Weighted cluster bounds for the Hubbard model on the triangular bilayer at n = 1

Spin-½ electrons move on an infinite two-dimensional lattice with sites A and B in each cell. Each cell's bonds, with the far end's cell offset in brackets, are of two types:
  α: A–A(1,0), B–B(1,0), A–A(0,1), B–B(0,1), A–A(1,1), B–B(1,1), with t = 1
  β (between the layers): A–B, with t = 0.7
Each site has seven bonds.

  H = −Σ_bonds t T_ij + Σ_sites U d_i,

with T_ij = Σ_σ (c†_iσ c_jσ + h.c.), n_i = n_i↑ + n_i↓ and d_i = n_i↑ n_i↓. Here U = 6. There is n = 1 electron per site, and e is the ground-state energy per site. How well do clusters of 2 to 8 sites, and stars, bound e from below?

Bounds are rounded outwards (lower ones down, upper ones up), and levels are rounded down unless marked “about”. Unless stated otherwise, gaps and percentages come from the printed numbers.

Single bonds. Sharing each site's terms equally among its bonds writes H as a sum of two-site operators h.
  α, 6 per cell: h = −T_12 + (6/7)(d_1 + d_2). Its covalent and even ionic singlets form [[0, −2], [−2, 6/7]]. With N = 0 to 4 electrons the lowest levels are 0, −1, 3/7 − (1/7)√205 ≥ −1.6169, −1/7 and 12/7.
  β, 1 per cell: h = −0.7 T_12 + (6/7)(d_1 + d_2). Its covalent and even ionic singlets form [[0, −1.4], [−1.4, 6/7]]. The levels are 0, −0.7, 3/7 − (1/35)√2626 ≥ −1.0356, 11/70 and 12/7.
The minima add, so e ≥ [6 × (−1.6169) − 1.0356]/2 = −5.3685.

Stars. Give each site its own terms, with μ = 3, and half of each of its bonds. Its neighbours then enter through a single orbital 2, with hopping ½√(Σt²).
  Σt² = 6 × 1² + 0.7², so h = −√1.6225 T_12 + 6 d_1 − 3 n_1, with lowest levels 0, −1.5 − 0.05√1549 ≥ −3.4679, −1.5 − 0.1√874 ≥ −4.4564, −1.5 − 0.05√1549 ≥ −3.4679 and 0 for N = 0 to 4.
So e ≥ [2 × (−4.4564) + 3 × 2]/2 = −1.4564.

Upper bounds come from trial states. Uncorrelated sites, filled at random so as to minimize just the on-site terms, have energy 0. A Hartree–Fock state in a tripled cell (local spins up to 0.40, hardly any net spin) gives e ≤ −0.7074. Separate strips holding 5/7 of the bonds, in matrix-product states of bond dimension 50, give e ≤ −0.5626. A gap is the distance from a lower bound to −0.7074, relative to the energy 0.7074 gained over the uncorrelated sites.

Anderson's clusters. Averaging a ground state over the lattice's symmetries keeps its energy and gives equivalent terms equal means. All sites are equivalent. So if a cluster operator h has the same total coefficient, for each type of term, as one cell of H − μ Σ n_i, then 2e − 2μ = ⟨h⟩, which is at least the lowest level λ of h over all sectors of particle number and Sᶻ. Each bound has its own best μ, and a cluster's means refer to a mixture of the lowest states of h with the right density. The table gives the lower bound on e when each total is shared equally, and when the shares are optimized. Sites are named by position, so B10 is site B of cell (1,0).
row | sites | shape | bonds | largest sector | equal weights | optimized | gap | seconds
(a) | A00 B00 A01 | path | 1α 1β | 9 | −5.1128 | −4.7225 | 568% | 0.1
(b) | A00 B00 A01 A11 | triangle, one dangling site | 3α 1β | 36 | −2.5537 | −2.2201 | 214% | 0.1
(c) | A00 B00 A01 A10 A11 | two triangles, one dangling site | 5α 1β | 100 | −2.0278 | −1.8455 | 161% | 0.2
(d) | A00 B00 A01 B01 A11 B11 | two triangles, three 4-rings | 6α 3β | 400 | −2.0598 | −2.0598 | 191% | 0.1
(e) | A00 A01 B01 A02 A11 A12 | three triangles, one dangling site | 7α 1β | 400 | −2.0368 | −1.7422 | 146% | 0.6
(f) | A00 B00 A01 B01 A10 A11 B11 | three triangles, three 4-rings | 8α 3β | 1225 | −1.8899 | −1.7255 | 144% | 2
(g) | A00 A01 A10 A11 B11 A12 A21 | four triangles, one dangling site | 9α 1β | 1225 | −1.9232 | −1.5860 | 124% | 2
(h) | A00 B00 A01 B01 A10 B10 A11 B11 | four triangles, five 4-rings | 10α 4β | 4900 | −1.7504 | −1.6932 | 139% | 4
(i) | A00 A01 A10 A11 B11 A12 A21 A22 | six triangles, one dangling site | 12α 1β | 4900 | −1.8564 | −1.4069 | 99% | 5
With equal weights (d) and (e) each lose to some smaller cluster. Optimized, (e) with 6 sites beats every equal-weight row. At equal size, optimized (e) beats (d), (g) beats (f) and (i) beats (h) despite having fewer bonds.

Number the sites as listed, from 1. Row (a) has bonds α 13, β 12. Its optimized weights, at μ = 3, round to
  h = −6 T_13 − 0.7 T_12 + 7.63 d_1 + 4.37 d_3 − 3.81 n_1 − 2.19 n_3.
With 0, 1, 2, … electrons the lowest levels are about 0.00, −9.09, −15.445, −15.445, −15.445, −9.09, 0.00. The proved minimum gives e ≥ [−15.4452 + 3 × 2]/2 = −4.7226. A separate certificate, not shown, has less rounded coefficients, and its own minimum over all particle numbers gives −4.7225.

Row (c) has bonds α 13 14 15 35 45, β 12. Its optimized weights, at μ = 3.87, round to
  h = −2.62(T_13 + T_14)/2 − 1.57 T_15 − 1.81(T_35 + T_45)/2 − 0.7 T_12 + 5.72 d_1 + 0.5 d_2 + 2.87(d_3 + d_4)/2 + 2.91 d_5 − 3.62 n_1 − 0.04 n_2 − 1.79(n_3 + n_4)/2 − 2.29 n_5.
The levels are about 0.00, −5.76, −10.24, −10.99, −11.401, −11.434, −11.425, −10.65, −8.96, −7.11, −3.48. The proved minimum gives e ≥ [−11.4343 + 3.87 × 2]/2 ≥ −1.8472. A separate certificate with less rounded coefficients gives −1.8455.

Row (e) has bonds α 12 15 24 25 26 46 56, β 23. Its optimized weights, at μ = 3.71, round to
  h = −1.72(T_12 + T_24)/2 − 0.95(T_15 + T_46)/2 − 2.67(T_25 + T_26)/2 − 0.66 T_56 − 0.7 T_23 + 2.06(d_1 + d_4)/2 + 5.53 d_2 + 0.32 d_3 + 4.09(d_5 + d_6)/2 − 1.29(n_1 + n_4)/2 − 3.46 n_2 − 0.02 n_3 − 2.65(n_5 + n_6)/2.
The levels are about 0.00, −5.18, −8.93, −9.88, −10.63, −10.85, −10.904, −10.80, −10.50, −9.58, −8.18, −6.38, −2.84. The proved minimum gives e ≥ [−10.9043 + 3.71 × 2]/2 ≥ −1.7422.

Row (i) has bonds α 12 13 14 24 26 34 37 46 47 48 68 78, β 45. In its certificate, at μ = 3.42, h is the sum over rows of the coefficient times the average of the operators.
operators | equal share | mean at equal shares (uncertified) | optimized coefficient, rounded
T_ij on α bonds, total −6:
  T_12, T_13, T_26, T_37, T_68, T_78 | 1/2 | 1.10 | −0.85
  T_14, T_24, T_34, T_46, T_47, T_48 | 1/2 | 0.41 | −5.15
d_i, total 12:
  d_1, d_2, d_3, d_6, d_7, d_8 | 3/4 | 0.13 | 4.11
  d_4 | 1/8 | 0.18 | 7.87
  d_5 | 1/8 | 0.31 | 0.02
n_i, total −6.84:
  n_1, n_2, n_3, n_6, n_7, n_8 | 3/4 | 0.96 | −2.64
  n_4 | 1/8 | 0.99 | −4.24
  n_5 | 1/8 | 1.25 | 0.04
The terms that leave no choice add −0.7 T_45.
The levels are about 0.00, −5.30, −7.78, −8.32, −8.85, −9.25, −9.617, −9.644, −9.655, −9.642, −9.58, −9.35, −9.08, −8.64, −8.15, −6.35, −1.68. The proved minimum gives e ≥ [−9.6548 + 3.42 × 2]/2 = −1.4074. A separate certificate with less rounded coefficients gives −1.4069. Equal weights let ⟨T_12⟩ exceed ⟨T_14⟩ by 0.69, and the optimum brings both to about 0.68.

Reweighting (i) gains 0.4495, or 39% of its gap at equal weights. By the unrounded bounds of separate runs, reweighting only T_ij gives 61% of that gain, only n_i gives 19% and only d_i gives 10%. Reweighting all but T_ij gives 21%, all but n_i gives 64% and all but d_i gives 64%.

The gap 0.6995 of (i) splits among the terms of H by the difference of their uncertified means:
term | coefficient per site | mean in the bound | in the best trial state | part of the gap
T_ij on α bonds | −3 | 0.684 | 0.371 | 0.939
T_ij on β bonds | −0.35 | 0.664 | 0.352 | 0.109
d_i | 6 | 0.146 | 0.088 | −0.348

Result: −1.4069 ≤ e ≤ −0.7074, a gap of 99%. The lower bound comes from the separate certificate for row (i).